Ranking 4 shapes of H₆⁵⁺

Shape I: Sites 1–6 are fixed at (0,0,1), (1,0,1), (1,1,0), (1,1,1), (2,1,1) and (3,1,1), in units of 1.6.
Shape II: Sites 1–6 are fixed at (0,0,0), (0,1,0), (0,1,1), (1,1,1), (1,2,1) and (2,2,1), in units of 1.6.
Shape III: Sites 1–6 are fixed at (0,0,0), (0,1,0), (0,1,1), (1,1,1), (2,1,1) and (2,2,1), in units of 1.6.
Shape IV: Sites 1–6 are fixed at (0,0,1), (0,1,0), (0,1,1), (1,1,1), (2,0,1) and (2,1,1), in units of 1.6.
Each site holds a proton. An electron in ℝ³ has H = −½Δ − Σ Zᵢ/rᵢ in atomic units, Zᵢ being the 6 charges and rᵢ its distances to them. How do I, II, III and IV rank by the ground energy E, and by E + U with the nuclear repulsion U?

Bounds are rounded outwards (lower ones down, upper ones up). Differences and the percentage come from the printed bounds.

First, each one's point group, its repulsion, and the upper bound from an atomic orbital exp(−Zᵢrᵢ) on the best site:
I (C₁): U = 5/1.6 + 4/√5.12 + 1/√7.68 + 1/3.2 + 3/√12.8 + 1/√25.6 is in [6.602278, 6.602279]. Site 4 feels the potential 3/1.6 + 1/2.26 + 1/3.2 ≈ 2.63, and gives E ≤ −2.91.
II (C₁): U = 5/1.6 + 4/√5.12 + 2/√7.68 + 1/√12.8 + 2/√15.36 + 1/4.8 is in [6.612606, 6.612607]. Site 4 feels the potential 2/1.6 + 2/2.26 + 1/2.77 ≈ 2.50, and gives E ≤ −2.82.
III (C₁): U = 5/1.6 + 3/√5.12 + 1/√7.68 + 1/3.2 + 2/√12.8 + 2/√15.36 + 1/4.8 is in [6.401829, 6.401830]. Site 4 is as in II.
IV (C₁): U = 5/1.6 + 4/√5.12 + 2/3.2 + 3/√12.8 + 1/√15.36 is in [6.611447, 6.611448]. Site 4 feels the potential 2/1.6 + 3/2.26 ≈ 2.58, and gives E ≤ −2.89.

By Lieb's monotonicity theorem, E can't fall if none of the 15 distances shrinks.
E(II) ≤ E(III): going from one to the other stretches R₂₅ from 2.77 to 3.58 and R₃₅ from 2.26 to 3.2.

Write E = −k²/2. Relative to −½Δ + k²/2, each k/rᵢ has the eigenvalue 1/n on the nth shell of Sturmians (hydrogen orbitals with exponent k) about its site. Raising these to 1/(N+1) past shell N can only strengthen the attraction, and dropping them only weaken it, so finite matrices enclose E (Birman–Schwinger). The table has these enclosures, and how many of the 6 pairs they order.
N | I | II | III | IV | by E | by E+U | time
2 | [−3.95, −2.11] | [−3.94, −2.08] | [−3.91, −1.97] | [−3.93, −2.06] | 0 | 0 | 0.1 s
4 | [−3.32, −2.99] | [−3.27, −2.94] | [−3.17, −2.80] | [−3.26, −2.95] | 0 | 0 | 0.2 s
6 | [−3.263, −3.207] | [−3.211, −3.155] | [−3.099, −3.037] | [−3.200, −3.151] | 4 | 4 | 0.6 s
8 | [−3.254, −3.235] | [−3.202, −3.182] | [−3.089, −3.067] | [−3.192, −3.173] | 5 | 5 | 3.6 s

N = 8 leaves open II/IV in E, and II/IV in E + U. The ground state is invariant under its point group, and the same shells give a floor ρ under the second invariant level. So an invariant Gaussian trial function with variance σ² has Temple's E ≥ ⟨H⟩ − σ²/(ρ − ⟨H⟩).
II: 678 functions (27 s) give E ≤ ⟨H⟩ ≤ −3.1947788 and σ² ≤ 3.52×10⁻⁵; with ρ = −2.74, E(II) ≥ −3.1947788 − 3.52×10⁻⁵/0.4547788 ≥ −3.194857.
IV: 678 functions (28 s) give E ≤ ⟨H⟩ ≤ −3.1846269 and σ² ≤ 4.07×10⁻⁵; with ρ = −2.74, E(IV) ≥ −3.1846269 − 4.07×10⁻⁵/0.4446269 ≥ −3.184719.

With the best bounds above, the differences in E are II − I in [0.040, 0.060], IV − II in [0.01005, 0.01024] and III − IV in [0.095, 0.118]. So I < II < IV < III. The widest enclosure is 15% of the least difference between I and III, 0.146. Despite a smaller U, I binds the electron better than II and I binds the electron better than IV. The single orbitals wrongly put IV below II. The differences in E + U are I − III in [0.013, 0.055], II − I in [0.050, 0.070] and IV − II in [0.00889, 0.00908]. So III < I < II < IV. II beats IV although its nuclei repel more.